What an optimal T2′ certificate looks like

Example 1: ozone, in cc-pVDZ

Ozone (O₃, SMILES O=[O+][O-], with its heavy atoms numbered from the left). Its nuclei are fixed at these points, in Å:
O1 0 −1.073 0.205
O2 0 0 −0.41
O3 0 1.073 0.205
We keep 18 electrons in 39 localized RHF/cc-pVDZ orbitals, and freeze 6 core electrons. Filled in Hartree–Fock: 1 = s(O1), 2 = p(O1), 3 = σ(O1–O2), 4 = πx(O1–O2), 5 = sp(O2), 6 = σ(O2–O3), 7 = πx(O2–O3), 8 = s(O3), 9 = p(O3). Empty: 10 = σ*(O1–O2), 11 = πx*(O1–O2–O3), 12 = σ*(O2–O3). Outer (empty, and beyond the valence shells): 13–21 = s, px, py, pz, dxy, dyz, dz², dxz, dx²−y² on O1; 22–30 = s, px, py, pz, dxy, dyz, dz², dxz, dx²−y² on O2; 31–39 = s, px, py, pz, dxy, dyz, dz², dxz, dx²−y² on O3.

H is the Hamiltonian in these orbitals, defined by its integrals rounded to doubles, and E₀ is its lowest singlet energy, in this finite basis and not the continuum. Energies are in millihartree, measured from the Hartree–Fock energy, rounded to −224.27561 hartree. Hartree–Fock means the solution that our iterations reach, which need not be the lowest. Bounds are proved, rounding errors included, and other numbers are only computed. The bounds are rounded outwards, and the windows between them come from the printed numbers. A solve can stop short of its optimum, usually by under 0.1 millihartree, so two solves of the same program can differ slightly.

A lower bound L comes from a semidefinite program that writes H − L as a sum of squares, plus terms that vanish at this electron number and spin. The P, Q and G conditions supply the squares O†O in which O is a sum of terms a_p a_q (P), of terms a†_p a†_q (Q), or of terms a†_p a_q and a constant (G). The T2′ condition supplies (C + u)†(C + u) + (C + v)(C + v)†, whose three-body parts cancel. Here C is a sum of cubic terms a†_p a_q a_r, and u and v are sums of single annihilators. We use the doublet part of T2′, in which C has spin ½ and is a sum of terms E_pq a_r, where E_pq = a†_p↑ a_q↑ + a†_p↓ a_q↓. The dual program minimizes the energy over one- and two-electron density matrices that give the vanishing terms a zero mean and no allowed square a negative one. No real state need have these relaxed density matrices. A square's mean is a quadratic form in its coefficients, so each condition says that this form's matrix has no negative eigenvalue. To write it, we normal-order the terms with respect to Hartree–Fock, and count distinct products of spin-orbital operators as orthonormal.

An upper bound comes from a trial state, for which we try two or more choices of orbitals and starting point, suggested by a rough solve with T2′, and keep the most promising. Apart from the bound, we compute the state's second-order perturbation correction, from a random sample of its terms if there are too many to sum. After the rough solve, each solve starts near the trial state's density matrices or from an earlier solution, so a relaxed value that hardly affects the lower bound can stay too close to the trial state's.

A selected-CI trial state of about 1 million determinants in localized orbitals gives E₀ ≤ −609.6, and second-order perturbation theory would lower its energy by 21.5. P, Q and G give E₀ ≥ −831.6, so the window between the bounds is 222.0 wide. Adding T2′ gives E₀ ≥ −641.9, a window of 32.3.

Where the energy is. The pair energy of two occupied orbitals is the mean of the terms of H that move an electron from each into the empty orbitals.
pair (a selection) | in the trial state | relaxed, with P, Q and G | relaxed, with T2′ too
1,1: s(O1), s(O1) | −14.8 | −26.8 | −16.0
1,4: s(O1), πx(O1–O2) | −17.5 | −23.1 | −18.8
2,4: p(O1), πx(O1–O2) | −23.0 | −27.8 | −24.8
3,3: σ(O1–O2), σ(O1–O2) | −23.7 | −36.1 | −25.0
5,5: sp(O2), sp(O2) | −20.2 | −33.0 | −21.6
6,7: σ(O2–O3), πx(O2–O3) | −36.0 | −44.6 | −37.5
6,9: σ(O2–O3), p(O3) | −15.9 | −22.6 | −17.8
7,7: πx(O2–O3), πx(O2–O3) | −34.0 | −39.3 | −34.5
8,9: s(O3), p(O3) | −19.7 | −26.5 | −21.7

Where the slack is. The certificate isn't unique, since a conserved quantity such as N̂ times an annihilator can be moved between C and u and v. We move all of those out of C, which makes its coefficients traceless. A block's weight is the sum of its squared coefficients, its rank counts its orthogonal squares that weigh over 1 millihartree, and its slack is the mean of its squares in the trial state. The slacks add up to the window, apart from rounding. A spin multiplet of squares counts once in the rank, and in full in the weight. With T2′, the ranks can depend on how many squares our solver starts with, and need not be what the optimum requires. With P, Q and G alone:
block | rank | weight | slack
singlet P | 452 | 52000 | 33.24
triplet P | 349 | 120000 | 25.63
singlet Q | 32 | 3000 | 12.54
triplet Q | 8 | 630 | 2.70
singlet G | 276 | 93000 | 110.78
triplet G | 164 | 43000 | 37.03
With T2′:
block | rank | weight | slack
singlet P | 103 | 6800 | 0.27
triplet P | 53 | 2900 | 0.02
singlet Q | 5 | 640 | 0.27
triplet Q | 0 | under 1 | 0.00
singlet G | 35 | 9200 | 4.88
triplet G | 2 | 5.9 | 0.00
T2′ | 46 | 130000 | 26.80

Dressed annihilators. The Hartree–Fock state is annihilated by a_s if s is empty and by a†_s if s is filled. So call a_s the leading term of s, in u if s is empty and in v if it is filled. Let Z be the Gram matrix of the T2′ squares' coefficients, shared equally between the two spins, and let W be its block on the leading terms. Column s of Z W⁻¹ defines a square τ_s with the coefficient 1 on the leading term of s and 0 on the other leading terms. Here W is nearly singular, so in forming the τ_s we don't count the leading term of 11. With no repulsion, W could be f − μ on the empty orbitals and μ − f on the filled ones, for the Fock matrix f and a Fermi level μ. The table compares them, for the valence orbitals and one outer orbital of each type. It then gives, in thousandths, the trial state's mean of the leading term's square alone (n_s or 1 − n_s, for one spin), its mean of τ_s, and the mean of τ_s at the relaxed density matrices of P, Q and G, where a negative value is a violation. We start the solver with each W_ss near |f_ss − μ|. We stop it once the bound has settled, so a W_ss that hardly affects the bound can still be well off its optimal value.
orbital (a selection) | f_ss | W_ss | leading term alone | τ_s | τ_s, relaxed
1 s(O1) | −1107 | 564 | 10.6 | 0.83 | −7.5
2 p(O1) | −599 | 91 | 15.0 | 3.14 | 21.0
3 σ(O1–O2) | −1338 | 797 | 20.4 | 1.11 | −11.5
4 πx(O1–O2) | −644 | 218 | 62.5 | 3.39 | −23.2
5 sp(O2) | −996 | 449 | 13.9 | 1.63 | 0.5
6 σ(O2–O3) | −1338 | 797 | 20.4 | 1.11 | −11.5
7 πx(O2–O3) | −644 | 218 | 62.5 | 3.39 | −23.2
8 s(O3) | −1107 | 565 | 10.6 | 0.82 | −7.5
9 p(O3) | −599 | 91 | 15.0 | 3.15 | 21.1
10 σ*(O1–O2) | 476 | 354 | 26.2 | 1.89 | −11.6
11 πx*(O1–O2–O3) | −6 | 12 | 110.5 | – | –
12 σ*(O2–O3) | 476 | 354 | 26.2 | 1.88 | −11.6
13 outer s(O1) | 1783 | 1619 | 3.4 | 0.20 | −0.6
14 outer px(O1) | 1195 | 1062 | 4.1 | 0.27 | −1.4
17 outer dxy(O1) | 2976 | 2744 | 1.5 | 0.12 | −1.3

Off the diagonal:
orbitals (a selection) | f_st | W_st
6,8 (occupied) | −318 | 269
5,6 (occupied) | −233 | 207
3,6 (occupied) | −183 | 157
4,7 (occupied) | −159 | 117
22,30 (empty) | −589 | −547
24,27 (empty) | 557 | 526
17,26 (empty) | 397 | 364
13,18 (empty) | −364 | −335

Double excitations. If the state has the amplitude t on the excitation i↑ j↓ → a↑ b↓, then to first order τ_a needs the term −t E_bj a_i and τ_i the term t E_jb a_a, in order to vanish on it. First-order perturbation theory with the diagonal of f gives t = −(ai|bj)/Δ, where Δ = f_aa + f_bb − f_ii − f_jj. The trial state's counterpart is ⟨a†_a↑ a†_b↓ a_j↓ a_i↑⟩.
i,j → a,b (a selection) | (ai|bj) | Δ | first-order t | trial state | coefficient in τ_a | in τ_i
1,1 → 10,10: s(O1), s(O1) → σ*(O1–O2), σ*(O1–O2) | 74 | 3166 | −0.023 | −0.027 | 0.031 | −0.040
1,2 → 13,16: s(O1), p(O1) → outer s(O1), outer pz(O1) | 94 | 4698 | −0.020 | −0.021 | 0.022 | −0.008
2,2 → 16,16: p(O1), p(O1) → outer pz(O1), outer pz(O1) | 117 | 3616 | −0.032 | −0.035 | 0.037 | −0.001
2,2 → 19,19: p(O1), p(O1) → outer dz²(O1), outer dz²(O1) | 124 | 7154 | −0.017 | −0.018 | 0.019 | −0.014
3,3 → 10,10: σ(O1–O2), σ(O1–O2) → σ*(O1–O2), σ*(O1–O2) | 214 | 3628 | −0.059 | −0.068 | 0.069 | −0.073
4,4 → 11,11: πx(O1–O2), πx(O1–O2) → πx*(O1–O2–O3), πx*(O1–O2–O3) | 161 | 1276 | −0.126 | −0.155 | – | −0.204
4,7 → 11,11: πx(O1–O2), πx(O2–O3) → πx*(O1–O2–O3), πx*(O1–O2–O3) | −13 | 1276 | 0.010 | 0.086 | – | 0.082
5,5 → 10,10: sp(O2), sp(O2) → σ*(O1–O2), σ*(O1–O2) | 39 | 2944 | −0.013 | −0.018 | 0.022 | −0.025
5,5 → 11,11: sp(O2), sp(O2) → πx*(O1–O2–O3), πx*(O1–O2–O3) | 49 | 1980 | −0.025 | −0.023 | – | −0.054
5,5 → 22,25: sp(O2), sp(O2) → outer s(O2), outer pz(O2) | −78 | 5230 | 0.015 | 0.019 | −0.021 | 0.011
5,5 → 25,25: sp(O2), sp(O2) → outer pz(O2), outer pz(O2) | 90 | 4416 | −0.020 | −0.025 | 0.027 | −0.016
6,7 → 11,12: σ(O2–O3), πx(O2–O3) → πx*(O1–O2–O3), σ*(O2–O3) | −22 | 2452 | 0.009 | 0.017 | – | 0.015
6,9 → 12,34: σ(O2–O3), p(O3) → σ*(O2–O3), outer pz(O3) | 69 | 3622 | −0.019 | −0.017 | 0.018 | −0.020
7,4 → 11,23: πx(O2–O3), πx(O1–O2) → πx*(O1–O2–O3), outer px(O2) | 39 | 2448 | −0.016 | −0.020 | – | −0.022
7,6 → 11,12: πx(O2–O3), σ(O2–O3) → πx*(O1–O2–O3), σ*(O2–O3) | −141 | 2452 | 0.058 | 0.052 | – | 0.070
7,7 → 11,32: πx(O2–O3), πx(O2–O3) → πx*(O1–O2–O3), outer px(O3) | −57 | 2477 | 0.023 | 0.018 | – | 0.020
7,7 → 32,32: πx(O2–O3), πx(O2–O3) → outer px(O3), outer px(O3) | 92 | 3678 | −0.025 | −0.020 | 0.029 | −0.014
8,8 → 31,31: s(O3), s(O3) → outer s(O3), outer s(O3) | 103 | 5780 | −0.018 | −0.021 | 0.021 | −0.011
9,4 → 10,11: p(O3), πx(O1–O2) → σ*(O1–O2), πx*(O1–O2–O3) | −21 | 1713 | 0.012 | 0.018 | −0.027 | 0.034
9,7 → 10,11: p(O3), πx(O2–O3) → σ*(O1–O2), πx*(O1–O2–O3) | 37 | 1713 | −0.022 | −0.019 | 0.032 | −0.034
9,9 → 12,12: p(O3), p(O3) → σ*(O2–O3), σ*(O2–O3) | 36 | 2150 | −0.017 | −0.022 | 0.028 | −0.044

Other terms. These are the largest coefficients of E_pq a_r in some of the τ_s. Before each we give the integral (sr|pq), to which its product with a†_s contributes.

τ_9, led by p(O3):
p,q,r | (sr|pq) | coefficient
34,34,9: outer pz(O3), outer pz(O3), p(O3) | 618 | −0.39
9,9,9: p(O3), p(O3), p(O3) | 797 | −0.28
37,37,9: outer dz²(O3), outer dz²(O3), p(O3) | 774 | −0.25
33,33,9: outer py(O3), outer py(O3), p(O3) | 560 | −0.24
36,36,9: outer dyz(O3), outer dyz(O3), p(O3) | 768 | −0.23
31,31,9: outer s(O3), outer s(O3), p(O3) | 625 | −0.21
8,9,8: s(O3), p(O3), s(O3) | 140 | −0.19
34,31,8: outer pz(O3), outer s(O3), s(O3) | 91 | −0.18

τ_10, led by σ*(O1–O2):
p,q,r | (sr|pq) | coefficient
1,1,1: s(O1), s(O1), s(O1) | −61 | −0.11
1,1,3: s(O1), s(O1), σ(O1–O2) | 162 | 0.09
3,3,10: σ(O1–O2), σ(O1–O2), σ*(O1–O2) | 795 | 0.08
2,2,3: p(O1), p(O1), σ(O1–O2) | 155 | 0.08
19,19,3: outer dz²(O1), outer dz²(O1), σ(O1–O2) | 148 | 0.07
10,3,3: σ*(O1–O2), σ(O1–O2), σ(O1–O2) | 214 | 0.07
1,1,10: s(O1), s(O1), σ*(O1–O2) | 627 | 0.07
2,2,10: p(O1), p(O1), σ*(O1–O2) | 646 | 0.07

τ_16, led by outer pz(O1):
p,q,r | (sr|pq) | coefficient
16,2,2: outer pz(O1), p(O1), p(O1) | 117 | 0.04
16,2,16: outer pz(O1), p(O1), outer pz(O1) | −108 | 0.03
10,10,2: σ*(O1–O2), σ*(O1–O2), p(O1) | −141 | −0.03
17,17,2: outer dxy(O1), outer dxy(O1), p(O1) | −141 | −0.02
14,4,2: outer px(O1), πx(O1–O2), p(O1) | 79 | 0.02
13,2,13: outer s(O1), p(O1), outer s(O1) | 2 | 0.02
21,21,2: outer dx²−y²(O1), outer dx²−y²(O1), p(O1) | −142 | −0.02
13,1,2: outer s(O1), s(O1), p(O1) | 94 | 0.02

How the squares rebuild H. The term a†_s↑ a†_p↓ a_q↓ a_r↑ has the coefficient (sr|pq) in H. The T2′ squares supply it through products of a cubic term with a single operator from u or v, which can carry any of the four indices, and through products of two cubic terms. Up to rounding, the parts in each row add up to the integral.
integral (a selection) | value | single s | single r | single p | single q | two cubic terms | P | Q and G
(1,2|1,2) | 140 | 23 | 5 | 23 | 5 | 3 | 1 | 79
(1,2|18,2) | 87 | −1 | 3 | 61 | 2 | 4 | 0 | 19
(1,2|19,2) | 84 | 0 | 2 | 57 | 2 | 4 | 0 | 20
(1,4|1,4) | 86 | 30 | 3 | 30 | 3 | −2 | 1 | 20
(1,4|13,14) | 82 | 39 | 12 | 3 | 11 | 10 | 0 | 5
(3,10|3,10) | 214 | 52 | 28 | 52 | 28 | 15 | 2 | 39
(7,11|7,11) | 161 | 38 | 2 | 38 | 2 | 52 | 1 | 29
(8,9|31,34) | 91 | 31 | 11 | 8 | 13 | 20 | 0 | 7
(22,23|22,23) | 109 | 10 | 7 | 10 | 7 | 17 | 48 | 10
(31,32|31,32) | 100 | 2 | 11 | 2 | 11 | 18 | 49 | 7

Example 2: trioxidane with its O1–O2 and O2–O3 bonds stretched to 1.80 Å, in 3-21G

The definitions and methods carry over from above, with every symbol now referring to this example.

Trioxidane (H₂O₃, SMILES OOO, with its heavy atoms numbered from the left), with its O1–O2 and O2–O3 bonds stretched from 1.39 to 1.80 Å. Its nuclei are fixed at these points, in Å:
O1 1.468 0.16 −0.303
O2 0 0 0.727
O3 −1.468 −0.16 −0.303
H4 1.771 −0.745 −0.484
H5 −1.771 0.745 −0.484
We keep 20 electrons in 28 localized RHF/3-21G orbitals, and freeze 6 core electrons. Filled in Hartree–Fock: 1 = sp(O1), 2 = p(O1), 3 = σ(O1–O2), 4 = σ(O1–H4), 5 = s(O2), 6 = p(O2), 7 = σ(O2–O3), 8 = sp(O3), 9 = p(O3), 10 = σ(O3–H5). Empty: 11 = σ*(O1–O2), 12 = σ*(O1–H4), 13 = σ*(O2–O3), 14 = σ*(O3–H5). Outer (empty, and beyond the valence shells): 15–18 = s, px, py, pz on O1; 19–22 = s, px, py, pz on O2; 23–26 = s, px, py, pz on O3; 27 = s on H4; 28 = s on H5.

Energies are in millihartree, measured from the Hartree–Fock energy, rounded to −224.19411 hartree.

A selected-CI trial state of about 2 million determinants in localized orbitals gives E₀ ≤ −473.2, and second-order perturbation theory would lower its energy by 2.8. P, Q and G give E₀ ≥ −564.8, so the window between the bounds is 91.6 wide. Adding T2′ gives E₀ ≥ −480.8, a window of 7.6.

Where the energy is.
pair (a selection) | in the trial state | relaxed, with P, Q and G | relaxed, with T2′ too
2,3: p(O1), σ(O1–O2) | −12.2 | −15.8 | −12.8
2,4: p(O1), σ(O1–H4) | −13.0 | −14.7 | −13.3
3,7: σ(O1–O2), σ(O2–O3) | −14.0 | −19.1 | −14.6
5,5: s(O2), s(O2) | −10.1 | −13.6 | −10.3
5,6: s(O2), p(O2) | −10.7 | −13.6 | −10.9
7,7: σ(O2–O3), σ(O2–O3) | −63.9 | −60.7 | −62.1
7,10: σ(O2–O3), σ(O3–H5) | −11.1 | −13.8 | −11.4
8,8: sp(O3), sp(O3) | −10.5 | −14.8 | −10.7
10,10: σ(O3–H5), σ(O3–H5) | −20.5 | −25.2 | −20.7

Where the slack is. With P, Q and G alone:
block | rank | weight | slack
singlet P | 149 | 16000 | 6.98
triplet P | 101 | 45000 | 11.03
singlet Q | 41 | 4200 | 9.48
triplet Q | 17 | 840 | 3.33
singlet G | 180 | 45000 | 43.29
triplet G | 107 | 20000 | 17.36
With T2′:
block | rank | weight | slack
singlet P | 23 | 2400 | 0.04
triplet P | 10 | 870 | 0.01
singlet Q | 11 | 1900 | 0.28
triplet Q | 0 | under 1 | 0.00
singlet G | 29 | 5200 | 1.02
triplet G | 7 | 130 | 0.00
T2′ | 32 | 65000 | 6.14

Dressed annihilators. Here W is nearly singular, so in forming the τ_s we don't count the leading term of 6.
orbital (a selection) | f_ss | W_ss | leading term alone | τ_s | τ_s, relaxed
1 sp(O1) | −927 | 378 | 11.0 | 0.59 | −4.3
2 p(O1) | −537 | 34 | 11.8 | 5.25 | −13.3
3 σ(O1–O2) | −584 | 198 | 105.5 | 2.51 | −21.1
4 σ(O1–H4) | −999 | 533 | 13.5 | 0.26 | −3.9
5 s(O2) | −1140 | 549 | 14.7 | 0.60 | −8.1
6 p(O2) | −550 | 22 | 7.5 | – | –
7 σ(O2–O3) | −584 | 198 | 105.5 | 2.51 | −21.0
8 sp(O3) | −927 | 378 | 11.0 | 0.59 | −4.3
9 p(O3) | −537 | 34 | 11.8 | 5.18 | −13.2
10 σ(O3–H5) | −999 | 533 | 13.5 | 0.26 | −3.9
11 σ*(O1–O2) | 102 | 52 | 118.1 | 5.52 | −22.4
12 σ*(O1–H4) | 508 | 435 | 13.2 | 0.31 | −3.2
13 σ*(O2–O3) | 102 | 52 | 118.1 | 5.54 | −22.5
14 σ*(O3–H5) | 508 | 436 | 13.2 | 0.30 | −3.2
15 outer s(O1) | 2884 | 2635 | 2.5 | 0.04 | −0.5
16 outer px(O1) | 1874 | 1640 | 3.4 | 0.07 | −1.5
27 outer s(H4) | 1026 | 948 | 1.0 | 0.06 | −0.4

Off the diagonal:
orbitals (a selection) | f_st | W_st
1,4 (occupied) | −326 | 286
5,7 (occupied) | −183 | 137
1,3 (occupied) | −133 | 96
3,4 (occupied) | −72 | 52
12,27 (empty) | 357 | 304
12,15 (empty) | −267 | −225
19,23 (empty) | −223 | −203
16,19 (empty) | 182 | 172

Double excitations.
i,j → a,b (a selection) | (ai|bj) | Δ | first-order t | trial state | coefficient in τ_a | in τ_i
1,1 → 12,12: sp(O1), sp(O1) → σ*(O1–H4), σ*(O1–H4) | 43 | 2870 | −0.015 | −0.021 | 0.021 | −0.033
1,1 → 17,17: sp(O1), sp(O1) → outer py(O1), outer py(O1) | 84 | 5588 | −0.015 | −0.019 | 0.020 | −0.014
1,4 → 12,12: sp(O1), σ(O1–H4) → σ*(O1–H4), σ*(O1–H4) | −18 | 2942 | 0.006 | 0.022 | −0.024 | 0.032
2,2 → 16,18: p(O1), p(O1) → outer px(O1), outer pz(O1) | 71 | 4750 | −0.015 | −0.017 | 0.017 | 0.011
2,2 → 18,18: p(O1), p(O1) → outer pz(O1), outer pz(O1) | 132 | 4678 | −0.028 | −0.032 | 0.032 | 0.007
2,7 → 13,13: p(O1), σ(O2–O3) → σ*(O2–O3), σ*(O2–O3) | 5 | 1325 | −0.004 | −0.024 | 0.017 | −0.097
3,3 → 11,11: σ(O1–O2), σ(O1–O2) → σ*(O1–O2), σ*(O1–O2) | 235 | 1372 | −0.171 | −0.259 | 0.297 | −0.306
3,5 → 11,11: σ(O1–O2), s(O2) → σ*(O1–O2), σ*(O1–O2) | −13 | 1928 | 0.007 | 0.049 | −0.049 | 0.074
3,7 → 11,13: σ(O1–O2), σ(O2–O3) → σ*(O1–O2), σ*(O2–O3) | −79 | 1372 | 0.058 | 0.048 | −0.072 | 0.060
5,5 → 11,11: s(O2), s(O2) → σ*(O1–O2), σ*(O1–O2) | 74 | 2484 | −0.030 | −0.031 | 0.033 | −0.071
5,5 → 19,19: s(O2), s(O2) → outer s(O2), outer s(O2) | 126 | 7828 | −0.016 | −0.018 | 0.017 | −0.010
5,6 → 19,21: s(O2), p(O2) → outer s(O2), outer py(O2) | 132 | 6216 | −0.021 | −0.023 | 0.023 | −0.012
6,6 → 21,21: p(O2), p(O2) → outer py(O2), outer py(O2) | 176 | 4604 | −0.038 | −0.044 | 0.044 | –
7,3 → 11,13: σ(O2–O3), σ(O1–O2) → σ*(O1–O2), σ*(O2–O3) | −10 | 1372 | 0.007 | 0.044 | −0.028 | 0.038
7,6 → 13,21: σ(O2–O3), p(O2) → σ*(O2–O3), outer py(O2) | −89 | 2988 | 0.030 | 0.020 | −0.031 | 0.027
7,8 → 13,13: σ(O2–O3), sp(O3) → σ*(O2–O3), σ*(O2–O3) | −11 | 1715 | 0.006 | 0.049 | −0.053 | 0.069
7,10 → 13,14: σ(O2–O3), σ(O3–H5) → σ*(O2–O3), σ*(O3–H5) | −72 | 2193 | 0.033 | 0.028 | −0.037 | 0.035
8,8 → 13,13: sp(O3), sp(O3) → σ*(O2–O3), σ*(O2–O3) | 66 | 2058 | −0.032 | −0.030 | 0.017 | −0.084
8,9 → 23,26: sp(O3), p(O3) → outer s(O3), outer pz(O3) | −98 | 6150 | 0.016 | 0.017 | −0.017 | 0.003
9,7 → 11,13: p(O3), σ(O2–O3) → σ*(O1–O2), σ*(O2–O3) | −22 | 1325 | 0.017 | 0.025 | −0.065 | 0.040
9,9 → 13,13: p(O3), p(O3) → σ*(O2–O3), σ*(O2–O3) | 25 | 1278 | −0.020 | −0.019 | 0.017 | −0.051
10,9 → 14,26: σ(O3–H5), p(O3) → σ*(O3–H5), outer pz(O3) | 85 | 3846 | −0.022 | −0.021 | 0.018 | −0.022
10,10 → 14,14: σ(O3–H5), σ(O3–H5) → σ*(O3–H5), σ*(O3–H5) | 179 | 3014 | −0.059 | −0.080 | 0.066 | −0.079
10,10 → 28,28: σ(O3–H5), σ(O3–H5) → outer s(H5), outer s(H5) | 76 | 4050 | −0.019 | −0.020 | 0.025 | −0.017

Other terms.

τ_5, led by s(O2):
p,q,r | (sr|pq) | coefficient
9,9,13: p(O3), p(O3), σ*(O2–O3) | 45 | −0.14
2,2,11: p(O1), p(O1), σ*(O1–O2) | −45 | 0.14
5,5,5: s(O2), s(O2), s(O2) | 835 | −0.14
19,21,6: outer s(O2), outer py(O2), p(O2) | 124 | −0.14
26,26,13: outer pz(O3), outer pz(O3), σ*(O2–O3) | 43 | −0.14
18,18,11: outer pz(O1), outer pz(O1), σ*(O1–O2) | −43 | 0.14
21,19,6: outer py(O2), outer s(O2), p(O2) | 124 | −0.13
23,23,13: outer s(O3), outer s(O3), σ*(O2–O3) | 44 | −0.13

τ_21, led by outer py(O2):
p,q,r | (sr|pq) | coefficient
19,19,6: outer s(O2), outer s(O2), p(O2) | −189 | −0.05
21,21,6: outer py(O2), outer py(O2), p(O2) | −200 | −0.05
21,6,6: outer py(O2), p(O2), p(O2) | 176 | 0.04
5,5,6: s(O2), s(O2), p(O2) | −197 | −0.04
6,6,6: p(O2), p(O2), p(O2) | −211 | −0.04
22,22,6: outer pz(O2), outer pz(O2), p(O2) | −186 | −0.03
20,20,6: outer px(O2), outer px(O2), p(O2) | −180 | −0.03
11,3,6: σ*(O1–O2), σ(O1–O2), p(O2) | 89 | 0.03

How the squares rebuild H.
integral (a selection) | value | single s | single r | single p | single q | two cubic terms | P | Q and G
(1,3|1,11) | 56 | 19 | −1 | 19 | 1 | 7 | 0 | 10
(3,11|3,11) | 235 | 51 | 16 | 51 | 16 | 55 | 0 | 46
(3,11|16,11) | 88 | 7 | 0 | 34 | 0 | 24 | 0 | 24
(4,12|4,12) | 179 | 34 | 36 | 34 | 36 | 4 | 11 | 25
(4,12|17,12) | 85 | −16 | 3 | 19 | 40 | 14 | 3 | 21
(5,6|5,6) | 152 | 21 | 2 | 21 | 2 | 6 | 0 | 100
(5,6|19,21) | 124 | 55 | 4 | 11 | 29 | 24 | 2 | 0
(8,9|8,9) | 124 | 21 | 2 | 21 | 2 | 1 | 0 | 75
(8,9|23,26) | −88 | −34 | −5 | −5 | −28 | −12 | −3 | 0
(19,21|19,21) | 117 | 17 | 17 | 17 | 17 | 42 | 6 | 0
(19,22|19,22) | 112 | −1 | 23 | −1 | 23 | 18 | 49 | 0